A donor with three different masses

The masses along x, y and z are 1, 4 and 10. In effective atomic units H = ½p_x² + 0.125p_y² + 0.05p_z² − 1/r. Enclose E, the second level with even parity under x → −x, even parity under y → −y and odd parity under z → −z, in the 3D continuum.

Bounds are rounded outwards (lower ones down, upper ones up). Gaps and percentages come from the printed numbers.

Lowering every inverse mass to 0.1 leaves a Coulomb level with n = 3, so E ≥ −1/(2·0.1·3²) ≥ −0.5556.

To prove E ≥ ε, show that H − ε has at most one negative eigenvalue. For a share t of the kinetic energy, write H − ε = [t(p² + λ²)/2 − 1/r] + W. The bracket is diagonal in the Sturmians, which are Coulomb functions with the common exponent λ and ⟨1/r⟩ = 1. Its entries are tλn − 1, with n = radial nodes + ℓ + 1, so only the first few are negative. W is a sum of squares ‖Xψ‖². Projecting each Xψ on a few Sturmians can only lower it, and leaves a finite matrix (Bazley–Fox).

Take t = 0.1, λ = 2.75 and ε = −0.3782, so that W = 0.45p_x² + 0.075p_y² + 0.000075. Drop the last term, which is positive. Let c₁ to c₈ be ψ's coefficients on (nℓ, abs(m)) = (2p, 0), (3p, 0), (4p, 0), (4f, 2), (4f, 0), (5p, 0), (5f, 2), (5f, 0). The bracket is nonnegative on all others, and on these it gives
  −0.45c₁² − 0.175c₂² + 0.1c₃² + 0.1c₄² + 0.1c₅² + 0.375c₆² + 0.375c₇² + 0.375c₈².
Projected on n ≤ 4, the term in p_x² adds
  0.4714(c₁ + (3/8)c₂ − (√10/10)c₃ − (√6/2)c₄ + (3√10/10)c₅ − (3√5/40)c₆ − (√3/4)c₇ + (3√5/20)c₈)²
  + 0.4641(c₂ − (√5/5)c₆ − (2√3/3)c₇ + (2√5/5)c₈)².
The term in p_y² adds
  0.07857(c₁ + (3/8)c₂ − (√10/10)c₃ + (√6/2)c₄ + (3√10/10)c₅ − (3√5/40)c₆ + (√3/4)c₇ + (3√5/20)c₈)²
  + 0.07734(c₂ − (√5/5)c₆ + (2√3/3)c₇ + (2√5/5)c₈)².
The sum has the diagonal 0.100, 0.444, 0.155, 0.925, 0.595, 0.499, 1.20, 0.870. Eliminating c₈ down to c₁ gives the pivots 0.870, 0.961, 0.418, 0.552, 0.549, 0.108, 0.011, −0.391. With only one negative pivot, E ≥ −0.3782.

Now every square is projected on n ≤ N + 1 and ℓ ≤ max ℓ + 1. The upper bound is Rayleigh–Ritz's on n ≤ N, with its own λ, and both are checked in interval arithmetic.
N | max ℓ | functions | λ | t | lower | upper | gap/binding | seconds, given λ
3 | 2 | 2 | 2.8 | 0.095 | −0.39 | −0.179 | 0.78 | 0.04
4 | 3 | 5 | 2.7 | 0.099 | −0.365 | −0.198 | 0.61 | 0.04
6 | 5 | 14 | 2.7 | 0.082 | −0.302 | −0.247 | 0.20 | 0.04
8 | 7 | 30 | 3 | 0.062 | −0.2804 | −0.2644 | 0.059 | 0.05
11 | 10 | 70 | 3 | 0.06 | −0.2731 | −0.2706 | 0.0092 | 0.06
15 | 11 | 154 | 3 | 0.06 | −0.27211 | −0.27161 | 0.0018 | 0.1
21 | 13 | 336 | 4 | 0.033 | −0.271888 | −0.271790 | 3.6e-4 | 0.4
29 | 16 | 672 | 4 | 0.033 | −0.271852 | −0.271831 | 7.7e-5 | 1
λ and t are only roughly tuned in each row, so a row can do worse than an earlier bound. The binding energy obeys 0.271831 ≤ −E ≤ 0.271852, and relative gaps use its lower end. The earlier lower bounds fall short of the best upper one by 104% (heaviest mass) and 39% (the worked projection).

At N = 15 and ε = −0.27211, W = 0.47p_x² + 0.095p_y² + 0.02p_z² + 0.00211. Without the term in p_x², the bound is −0.51; without p_y², the bound is −0.353; without p_z², the bound is −0.357.

Keeping only the lowest angular momenta, at N = 15 and the same λ, with t searched afresh:
max ℓ | its weight in ψ at N = 29 (uncertified) | lower | upper
1 | 0.8334 | −0.371 | −0.179
3 | 0.1319 | −0.303 | −0.241
5 | 0.0267 | −0.2804 | −0.2626
7 | 0.0062 | −0.2741 | −0.2692
9 | 0.0015 | −0.27248 | −0.27112

The best Ritz function's moments (uncertified) are ⟨1/r⟩ ≈ 0.544, ⟨x²⟩ ≈ 2.86, ⟨y²⟩ ≈ 1.34, ⟨z²⟩ ≈ 3.34, ⟨p_x²⟩ ≈ 0.153, ⟨p_y²⟩ ≈ 0.409 and ⟨p_z²⟩ ≈ 2.88.

Other levels, bounded the same way:
sector | level | lower | upper | level − E ≥ | ≤
even in x, even in y, even in z | 1 | −1.50920 | −1.50889 | −1.23737 | −1.23703
even in x, odd in y, even in z | 1 | −0.41203 | −0.41198 | −0.14020 | −0.14012
even in x, odd in y, odd in z | 1 | −0.23835 | −0.23833 | 0.03348 | 0.03353
even in x, even in y, odd in z | 1 | −0.56261 | −0.56256 | −0.29078 | −0.29070

Varying the mass along z:
mass along z | binding at least | at most
3 | 0.13942 | 0.13944
7 | 0.22426 | 0.22428
10 | 0.27183 | 0.27186
14 | 0.32370 | 0.32412